Testing 16 moments of five fermion modes

The c are fermion operators, and n = c†c. Does any state have these means?
  (a) ⟨n₂⟩ = 0.28, ⟨n₃⟩ = 0.16, ⟨n₄⟩ = 0.92, ⟨n₅⟩ = 0.88, ⟨n₁n₂⟩ = 0.08, ⟨n₁n₃⟩ = 0.08, ⟨n₁n₄⟩ = 0.62, ⟨n₁n₅⟩ = 0.44, ⟨n₂n₃⟩ = 0.08, ⟨n₂n₄⟩ = 0, ⟨n₃n₄⟩ = 0.08, ⟨n₄n₅⟩ = 0.84, ⟨n₄c†₁c₃⟩ = 0.16, ⟨c†₁c†₂c₅c₃⟩ = −0.24, ⟨c†₁c†₄c₅c₂⟩ = 0.04, ⟨c†₂c†₅c₄c₃⟩ = −0.1
  (b) ⟨n₂⟩ = 0.74, ⟨n₃⟩ = 0.34, ⟨n₄⟩ = 0.58, ⟨n₅⟩ = 0.84, ⟨n₁n₂⟩ = 0.32, ⟨n₁n₃⟩ = 0.16, ⟨n₁n₄⟩ = 0.1, ⟨n₁n₅⟩ = 0.42, ⟨n₂n₃⟩ = 0.1, ⟨n₂n₄⟩ = 0.4, ⟨n₃n₄⟩ = 0.24, ⟨n₄n₅⟩ = 0.42, ⟨n₄c†₁c₃⟩ = 0.04, ⟨c†₁c†₂c₅c₃⟩ = 0, ⟨c†₁c†₄c₅c₂⟩ = −0.04, ⟨c†₂c†₅c₄c₃⟩ = −0.16
  (c) ⟨n₂⟩ = 0.54, ⟨n₃⟩ = 0.52, ⟨n₄⟩ = 0.88, ⟨n₅⟩ = 0.8, ⟨n₁n₂⟩ = 0.4, ⟨n₁n₃⟩ = 0.04, ⟨n₁n₄⟩ = 0.46, ⟨n₁n₅⟩ = 0.36, ⟨n₂n₃⟩ = 0.14, ⟨n₂n₄⟩ = 0.46, ⟨n₃n₄⟩ = 0.2, ⟨n₄n₅⟩ = 0.16, ⟨n₄c†₁c₃⟩ = −0.1, ⟨c†₁c†₂c₅c₃⟩ = −0.2, ⟨c†₁c†₄c₅c₂⟩ = 0.48, ⟨c†₂c†₅c₄c₃⟩ = 0.4
  (d) ⟨n₂⟩ = 0.9, ⟨n₃⟩ = 0.85, ⟨n₄⟩ = 0.9, ⟨n₅⟩ = 0.85, ⟨n₁n₂⟩ = 0.05, ⟨n₁n₃⟩ = 0.45, ⟨n₁n₄⟩ = 0.1, ⟨n₁n₅⟩ = 0, ⟨n₂n₃⟩ = 0.35, ⟨n₂n₄⟩ = 0.7, ⟨n₃n₄⟩ = 0.35, ⟨n₄n₅⟩ = 0.25, ⟨n₄c†₁c₃⟩ = −0.05, ⟨c†₁c†₂c₅c₃⟩ = 0.05, ⟨c†₁c†₄c₅c₂⟩ = 0.5, ⟨c†₂c†₅c₄c₃⟩ = 0.2

(a) For A = x₁·c†₂c₄c₃ + x₂·c†₃c₂c₁ + x₃·n₄c₂ + x₄·c†₅c₄c₁ with real x, every state has ⟨A†A + AA†⟩ = xᵀMx ≥ 0 (the T2 condition). Here Mᵢⱼ is the real part of ⟨Oᵢ†Oⱼ + OⱼOᵢ†⟩, for the operators O in A. The given means are real, so the adjoint of each operator has the same mean:
  M₁₁ = ⟨n₂⟩ − ⟨n₂n₃⟩ − ⟨n₂n₄⟩ + ⟨n₃n₄⟩; M₁₂ = 0; M₁₃ = 0; M₁₄ = −⟨c†₁c†₂c₅c₃⟩
  M₂₂ = ⟨n₃⟩ + ⟨n₁n₂⟩ − ⟨n₁n₃⟩ − ⟨n₂n₃⟩; M₂₃ = −⟨n₄c†₁c₃⟩; M₂₄ = ⟨c†₂c†₅c₄c₃⟩
  M₃₃ = ⟨n₄⟩; M₃₄ = −⟨c†₁c†₄c₅c₂⟩
  M₄₄ = ⟨n₅⟩ + ⟨n₁n₄⟩ − ⟨n₁n₅⟩ − ⟨n₄n₅⟩
With the given numbers, M = [[0.28, 0, 0, 0.24], [0, 0.08, −0.16, −0.1], [0, −0.16, 0.92, −0.04], [0.24, −0.1, −0.04, 0.22]]. No principal 2 × 2 minor is negative. Completing squares,
  50xᵀMx = (2/7)(7x₁ + 6x₄)² + (1/4)(4x₂ − 8x₃ − 5x₄)² + (6/5)(5x₃ − 2x₄)² − (1447/140)x₄².

The squared forms are independent, so a negative coefficient makes xᵀMx negative for some x, and no state has these means. For example, A = c†₂c₄c₃ − c†₃c₂c₁ − c†₅c₄c₁ demands ⟨n₂⟩ + ⟨n₃⟩ + ⟨n₅⟩ + ⟨n₁n₂⟩ − ⟨n₁n₃⟩ + ⟨n₁n₄⟩ − ⟨n₁n₅⟩ − 2⟨n₂n₃⟩ − ⟨n₂n₄⟩ + ⟨n₃n₄⟩ − ⟨n₄n₅⟩ + 2⟨c†₁c†₂c₅c₃⟩ + 2⟨c†₂c†₅c₄c₃⟩ ≥ 0, but 0.28 + 0.16 + 0.88 + 0.08 − 0.08 + 0.62 − 0.44 − 2·0.08 + 0.08 − 0.84 + 2·(−0.24) + 2·(−0.1) = −0.1.

(b) With the given numbers, M = [[0.48, 0, 0, 0], [0, 0.4, −0.04, −0.16], [0, −0.04, 0.58, 0.04], [0, −0.16, 0.04, 0.1]]. Completing squares,
  50xᵀMx = 24x₁² + (1/5)(−8x₂ + 2x₃ + 5x₄)² + (1/5)(6x₂ + x₃)² + 28x₃².

No square has a negative coefficient, which proves nothing by itself. But the means are those of 4|11001⟩ − 2|10110⟩ + 2|10101⟩ − |10011⟩ + 2|01110⟩ + |01101⟩ + 4|01011⟩ − 2|00111⟩ (created in the order of the modes), of squared norm 50.

(c) With the given numbers, M = [[0.14, 0, 0, 0.2], [0, 0.74, 0.1, 0.4], [0, 0.1, 0.88, −0.48], [0.2, 0.4, −0.48, 0.74]]. Completing squares,
  50xᵀMx = (1/7)(7x₁ + 10x₄)² + (1/37)(37x₂ + 5x₃ + 20x₄)² + (1/59311)(1603x₃ − 988x₄)² − (1043/229)x₄².

No state has these means: A = −n₄c₂ + 2c†₂c₄c₃ + c†₃c₂c₁ − 2c†₅c₄c₁ demands 4⟨n₂⟩ + ⟨n₃⟩ + ⟨n₄⟩ + 4⟨n₅⟩ + ⟨n₁n₂⟩ − ⟨n₁n₃⟩ + 4⟨n₁n₄⟩ − 4⟨n₁n₅⟩ − 5⟨n₂n₃⟩ − 4⟨n₂n₄⟩ + 4⟨n₃n₄⟩ − 4⟨n₄n₅⟩ + 2⟨n₄c†₁c₃⟩ + 8⟨c†₁c†₂c₅c₃⟩ − 4⟨c†₁c†₄c₅c₂⟩ − 4⟨c†₂c†₅c₄c₃⟩ ≥ 0, but 4·0.54 + 0.52 + 0.88 + 4·0.8 + 0.4 − 0.04 + 4·0.46 − 4·0.36 − 5·0.14 − 4·0.46 + 4·0.2 − 4·0.16 + 2·(−0.1) + 8·(−0.2) − 4·0.48 − 4·0.4 = −0.18.

(d) With the given numbers, M = [[0.2, 0, 0, −0.05], [0, 0.1, 0.05, 0.2], [0, 0.05, 0.9, −0.5], [−0.05, 0.2, −0.5, 0.7]]. Completing squares,
  20xᵀMx = (1/4)(4x₁ − x₄)² + (1/2)(2x₂ + x₃ + 4x₄)² + (1/92)(−48x₃ + 23x₄)² − (347/46)x₃².

No state has these means: A = −n₄c₂ + 3c†₃c₂c₁ − 2c†₅c₄c₁ demands 9⟨n₃⟩ + ⟨n₄⟩ + 4⟨n₅⟩ + 9⟨n₁n₂⟩ − 9⟨n₁n₃⟩ + 4⟨n₁n₄⟩ − 4⟨n₁n₅⟩ − 9⟨n₂n₃⟩ − 4⟨n₄n₅⟩ + 6⟨n₄c†₁c₃⟩ − 4⟨c†₁c†₄c₅c₂⟩ − 12⟨c†₂c†₅c₄c₃⟩ ≥ 0, but 9·0.85 + 0.9 + 4·0.85 + 9·0.05 − 9·0.45 + 4·0.1 − 9·0.35 − 4·0.25 + 6·(−0.05) − 4·0.5 − 12·0.2 = −0.1.